Heisenberg chain of five spins with a mode that reaches one spin

With Pauli matrices X, Y, Z, and no cut-off on the quanta, whose energy is the unit,
H = h + a†a + gV(a + a†), g = 1.5,
h = 0.25(X₁X₂ + Y₁Y₂ + Z₁Z₂ + X₂X₃ + Y₂Y₃ + Z₂Z₃ + X₃X₄ + Y₃Y₄ + Z₃Z₄ + X₄X₅ + Y₄Y₅ + Z₄Z₅),
V = Z₂.
Enclose the lowest energy E.

Bounds are rounded outwards (lower ones down, upper ones up). Gaps come from the printed numbers.

h has the lowest level −1.928. With |A|² = A†A, dropping |a + gV|² leaves h − 2.25V² ≥ −4.178, where
V² = 1.
The bound ignores the commutators
C = [h, V] = −0.5i(X₁Y₂ − Y₁X₂ − X₂Y₃ + Y₂X₃),
D = [V, C] = −X₁X₂ − Y₁Y₂ − X₂X₃ − Y₂Y₃,
C†C = 1 − 0.5(Z₁Z₂ − X₁X₃ − Y₁Y₃ + Z₂Z₃).

Eigenstates have ⟨[H, Va]⟩ = ⟨(C − V)a − gV²⟩ = 0. Adding cg times this and its adjoint turns the square into |a + g(1 − c)V − gcC|², and leaves h − g²[(1 + c²)V² − c(1 − c)D + c²C†C]. Its lowest level, a lower bound on E for any c, is at least −4.019 at c = 0.03, −3.931 at 0.05, −3.791 at 0.1, −3.860 at 0.15 and −4.103 at 0.2 (near the best of eleven values tried, 20 ms in all). For c = 0.1 the operator is
h − 2.2725V² + 0.2025D − 0.0225C†C = −2.295 + 0.0475(X₁X₂ + Y₁Y₂ + X₂X₃ + Y₂Y₃) + 0.26125(Z₁Z₂ + Z₂Z₃) − 0.01125(X₁X₃ + Y₁Y₃) + 0.25(X₃X₄ + Y₃Y₄ + Z₃Z₄ + X₄X₅ + Y₄Y₅ + Z₄Z₅).

The adiabatic bound works with the coordinate q = (a + a†)/2 instead. The zero-point energy of an oscillator of frequency κ gives a†a ≥ (1 − κ²)q² − (1 − κ)/2, and what is left can be minimized at each q. The lowest level of h + 3qV is concave in q, so it lies above its chords, and its slope is at most 3 in size. At q = 0, ±0.25, …, ±1.75 it is at least −1.928, −2.401, −3.069, −3.782, −4.512, −5.249, −5.99, −6.733. With κ = 0.1 the worst piece is −1.544 − 2.964q + 0.99q² − 0.45, at q ≈ 1.497, so E ≥ −4.213. A finer and wider grid gives −4.212 at κ = 0.1, and a coherent state at q = 1.5 gives E ≤ −3.739.

Ritz gives −2.714 with 1 quantum, −3.168 with 2, −3.600 with 4 and −3.7433 with 8. From below, E ≥ x if every 32×32 pivot Fₙ = h + n − x − (n + 1)g²VFₙ₊₁⁻¹V is positive, where a completed square shows Fₙ ≥ n/2 for large n. With that and Ritz at 26 quanta, E is in [−3.7458075, −3.7458074] (80 ms). Relative to the shift from h's level (≈ 1.82) the gaps are 24% (square), 2.5% (commutator) and 26% (adiabatic).

uncertified means | h | D | C†C
lowest level at c = 0 | −1.93 | 2.57 | 1.94
at c = 0.1 | −1.75 | 1.37 | 1.92
Ritz state, with ⟨a†a⟩ ≈ 2.2 | −1.55 | 0.45 | 1.92

As g varies, with the lower bounds on the left:
g | square | commutator (c) | adiabatic (κ) | E | coherent state
0.375 | −2.069 | −2.027 (0.25) | −2.137 (0.75) | [−1.998, −1.997] | −1.947
0.75 | −2.491 | −2.332 (0.2) | −2.556 (0.4) | [−2.249, −2.248] | −2.169
1.125 | −3.194 | −2.889 (0.2) | −3.240 (0.2) | [−2.814, −2.813] | −2.789
1.5 | −4.178 | −3.791 (0.1) | −4.212 (0.1) | [−3.746, −3.745] | −3.739
2.25 | −6.991 | −6.541 (0.05) | −7.013 (0.05) | [−6.527, −6.526] | −6.523
3 | −10.928 | −10.466 (0.03) | −10.951 (0.05) | [−10.454, −10.453] | −10.452